Lower bounds from smaller clusters, for charges (+5, −1, −1, −1, −2) of masses (1, 1, 1, 1, 1)

Five point charges move in continuous three-dimensional space, with H = Σ pᵢ²/2mᵢ + Σᵢ<ⱼ qᵢqⱼ/rᵢⱼ and ħ = 1. Particles 1 to 5 have charges +5, −1, −1, −1, −2 and masses 1, 1, 1, 1, 1. E is the bottom of the spectrum, at zero total momentum. No exclusion principle is imposed, as if identical particles were bosons or all had different internal states. Labels such as 12 name groups of particles. Bound E by splitting H.

Bounds are rounded outwards (lower ones down, upper ones up). Gaps, and percentages of them, come from the printed numbers.

If H is split into pieces, E is at least the sum of their ground energies. An attraction −g/r with kinetic energy νk²/2, where the momentum k is conjugate to the separation, has the ground energy −g²/(2ν). An isolated pair has ν = 1/mᵢ + 1/mⱼ:
attracting pairs | g | ν | energy alone
12, 13, 14 | 5 | 2 | −6.25
15 | 10 | 2 | −25

Drop the repulsions (23, 24, 25, 34, 35, 45) and divide each particle's kinetic energy equally among its attractions. Rounded down, the pairs get ν₁₂ = ν₁₃ = ν₁₄ = ν₁₅ = 1.25, so E ≥ −½[3 × 25/1.25 + 100/1.25] = −70.00. Better, particle 1 gives all to 15. Then ν₁₂ = ν₁₃ = ν₁₄ = 1; ν₁₅ = 2, and E ≥ −½[3 × 25/1 + 100/2] = −62.50.

At zero total momentum p₁ can be eliminated, and any combination Σcₙpₙ with cⱼ − cᵢ = 1 (and c₁ = 0) is conjugate to the separation of i and j. A semidefinite program picks
k₁₂ = p₂ + 0.21p₃ + 0.21p₄ + 0.13p₅, ν₁₂ = 1.594
k₁₃ = 0.21p₂ + p₃ + 0.21p₄ + 0.13p₅, ν₁₃ = 1.594
k₁₄ = 0.21p₂ + 0.21p₃ + p₄ + 0.13p₅, ν₁₄ = 1.594
k₁₅ = 0.37p₂ + 0.37p₃ + 0.37p₄ + p₅, ν₁₅ = 1.908
To three decimals, Σνk² is 1.996p₂² + 1.996p₃² + 1.996p₄² + 1.989p₅² + 2.002p₂·p₃ + 2.002p₂·p₄ + 2p₂·p₅ + 2.002p₃·p₄ + 2p₃·p₅ + 2p₄·p₅, and twice the kinetic energy is 2p₂² + 2p₃² + 2p₄² + 2p₅² + 2p₂·p₃ + 2p₂·p₄ + 2p₂·p₅ + 2p₃·p₄ + 2p₃·p₅ + 2p₄·p₅. Unrounded, the latter minus the former is positive semidefinite. So E ≥ −½[3 × 25/1.594 + 100/1.908] ≥ −49.74.

A triple can also keep part of a repulsion. Each takes a positive part of the kinetic form, which fixes its three ν (rounded here, with their shares of the isolated values; the rest of each is spent in triples that lack that pair). Its energy is at least inf (hφ)/φ for its Hamiltonian h and any φ > 0 (Barta). Here log φ is a polynomial of 255 terms in compactified distances, and Bernstein expansions verify the infimum. With optimized shares:
123 (and likewise 124, 134): potential −1.225/r₁₂ − 1.225/r₁₃ + 1/r₂₃, with ν₁₂ = 0.5289 (26%), ν₁₃ = 0.5289 (26%), ν₂₃ = 0.3725 (19%). Its pair 12 alone would have −1.419, and the triple is above −1.699.
125 (and likewise 135, 145): potential −2.55/r₁₂ − (10/3)/r₁₅ + 2/r₂₅, with ν₁₂ = 0.7563 (38%), ν₁₅ = 0.6639 (33%), ν₂₅ = 0.5004 (25%). Its pair 15 alone would have −8.368, and the triple is above −8.905.
So E ≥ −3 × 1.699 − 3 × 8.905 ≥ −31.82.

From above, 300 correlated Gaussians give E ≤ −31.12, in ball arithmetic. Relative to that energy:
pieces | E ≥ | gap | seconds
pairs, equal shares | −70.00 | 125% | –
pairs, tuned shares | −62.50 | 101% | –
pairs, mixed momenta | −49.74 | 60% | 0.02
triples | −31.82 | 2.2% | 28
Thus −31.82 ≤ E ≤ −31.12, from the row for triples. Triples close 96% of the gap that pairs leave.

The rest is uncertified. The triples' own trial energies add up to −31.69, so up to about 19% of their gap comes from bounding them, and the rest from the splitting. With the repulsions dropped, the best triples would give about −49.1. In the Gaussian state the repulsion is 3.06 (23, 24, 34) and 9.12 (25, 35, 45), or 65% of the pairs' gap of 18.62. Each triple's mean in that state exceeds its bound. The last column is the loss, relative to |E|, of the best splitting without that triple and its copies.
triple | mean | excess, over all copies | loss without it
123 (×3) | −1.617 | 0.246 | 12%
125 (×3) | −8.758 | 0.441 | 38%

The relaxations' optimal ⟨1/r⟩, beside the Gaussian state's:
pairs | coupling | pairs' optimum | triples' optimum | Gaussians
12, 13, 14 | −5 | 3.14 | 1.8 | 1.69
15 | −10 | 5.24 | 4.8 | 4.91
23, 24, 34 | +1 | dropped | 0.96 | 1.02
25, 35, 45 | +2 | dropped | 1.5 | 1.52